Quenched free energy of a disordered mixture of dimers and trimers on a chain

Rods of two and three sites cover part of an infinite chain without overlapping. A step adds a site, with weight u if a dimer starts there, v if a trimer does, or w if it is empty. Steps are independently of type A with (u, w) = (1, 2) or B with (u, w) = (2, 1), with probabilities 3/4 and 1/4, and v = 1 throughout. Bound γ = lim ⟨ln Z⟩/N = −βf per step.

Bounds are rounded outwards (lower ones down, upper ones up), and the gaps between them come from the printed numbers.

The state is how many further sites are already covered, 0, 1 or 2. From the old state (row) to the new (column), the transfer matrices are A = [2 1 1; 1 0 0; 0 1 0] and B = [1 2 1; 1 0 0; 0 1 0].

By Jensen, averaging Z itself bounds γ from above: (3/4)A + (1/4)B = [7 5 4; 4 0 0; 0 4 0]/4 has the characteristic polynomial 4λ³ − 7λ² − 5λ − 4 and top eigenvalue 2.4328, so γ ≤ 0.8891. Multiplying each type's matrix by some c > 0 only adds ⟨ln c⟩ to γ, but can improve this annealed bound (Morita). Annealing shifts the types' frequencies to 0.784 and 0.216, and c = (5, 6) counters that. It gives [36 27 21; 21 0 0; 0 21 0]/4, with eigenvalue 12.6908, and subtracting (3/4) ln 5 + (1/4) ln 6 leaves γ ≤ 0.8859. Such weights on runs of 2, 3 and 4 steps give 0.8858166, 0.8858132 and 0.8858131. From below, ln Z is convex in the entries' logarithms, so each entry may be replaced by its geometric mean: [1.6818 1.1892 1; 1 0 0; 0 1 0] has eigenvalue 2.3638, and γ ≥ 0.8602.

End the product of matrices with the column e = (3, 1, 1), which doesn't change γ. A step M after the k steps W multiplies Z by a weighted mean of the ratios of WMe's components to We's, whatever came earlier. So the mean logarithms of the least and greatest ratio bound γ.
k = 0: Ae = (8, 3, 1): 1 to 3; Be = (6, 3, 1): 1 to 3. So ln 1 ≤ γ ≤ ln 3, or 0.000 ≤ γ ≤ 1.099.
k = 1: AAe = (20, 8, 3): 5/2 to 3; ABe = (16, 6, 3): 2 to 3; BAe = (15, 8, 3): 5/2 to 3; BBe = (13, 6, 3): 2 to 3. So (3/4) ln(5/2) + (1/4) ln 2 ≤ γ ≤ ln 3, or 0.860 ≤ γ ≤ 1.099.
k = 2: AAAe = (51, 20, 8): 5/2 to 8/3; AABe = (41, 16, 6): 2 to 41/20; ABAe = (41, 15, 8): 5/2 to 8/3; ABBe = (35, 13, 6): 2 to 35/16; BAAe = (39, 20, 8): 5/2 to 8/3; BABe = (31, 16, 6): 2 to 31/15; BBAe = (34, 15, 8): 5/2 to 8/3; BBBe = (28, 13, 6): 2 to 13/6. So 0.860 ≤ γ ≤ 0.920.
k = 3: AAAAe = (130, 51, 20): 5/2 to 51/20; AAABe = (104, 41, 16): 2 to 41/20; AABAe = (105, 41, 15): 5/2 to 41/16; AABBe = (89, 35, 13): 13/6 to 35/16; ABAAe = (106, 39, 20): 5/2 to 13/5; ABABe = (84, 31, 16): 2 to 31/15; ABBAe = (91, 34, 15): 5/2 to 34/13; ABBBe = (75, 28, 13): 15/7 to 13/6; BAAAe = (99, 51, 20): 5/2 to 51/20; BAABe = (79, 41, 16): 2 to 41/20; BABAe = (79, 41, 15): 5/2 to 41/16; BABBe = (67, 35, 13): 67/31 to 35/16; BBAAe = (87, 39, 20): 5/2 to 13/5; BBABe = (69, 31, 16): 2 to 31/15; BBBAe = (72, 34, 15): 5/2 to 34/13; BBBBe = (60, 28, 13): 15/7 to 13/6. So 0.865 ≤ γ ≤ 0.891.

Gaps are relative to the plain annealed bound's excess over the last row's midpoint, 0.0033.
k | sequences | γ ≥ | γ ≤ | gap | time
3 | 16 | 0.865 | 0.891 | 788% | <0.01 s
4 | 32 | 0.8851 | 0.8904 | 161% | <0.01 s
5 | 64 | 0.8851 | 0.8864 | 39% | <0.01 s
6 | 128 | 0.88543 | 0.88593 | 15% | <0.01 s
7 | 256 | 0.88579 | 0.88592 | 3.9% | <0.01 s
8 | 512 | 0.885795 | 0.885824 | 0.88% | <0.01 s
10 | 2,048 | 0.8858125 | 0.8858153 | 0.085% | 0.01 s
12 | 8,192 | 0.88581292 | 0.88581314 | 0.0067% | 0.06 s

The periodic chain AABA = [28 13 8; 11 5 3; 4 2 1] grows at 0.8833 per step, below γ. Long pure stretches, with eigenvalues 2.5468 and 2.1479, give 0.8923, above γ.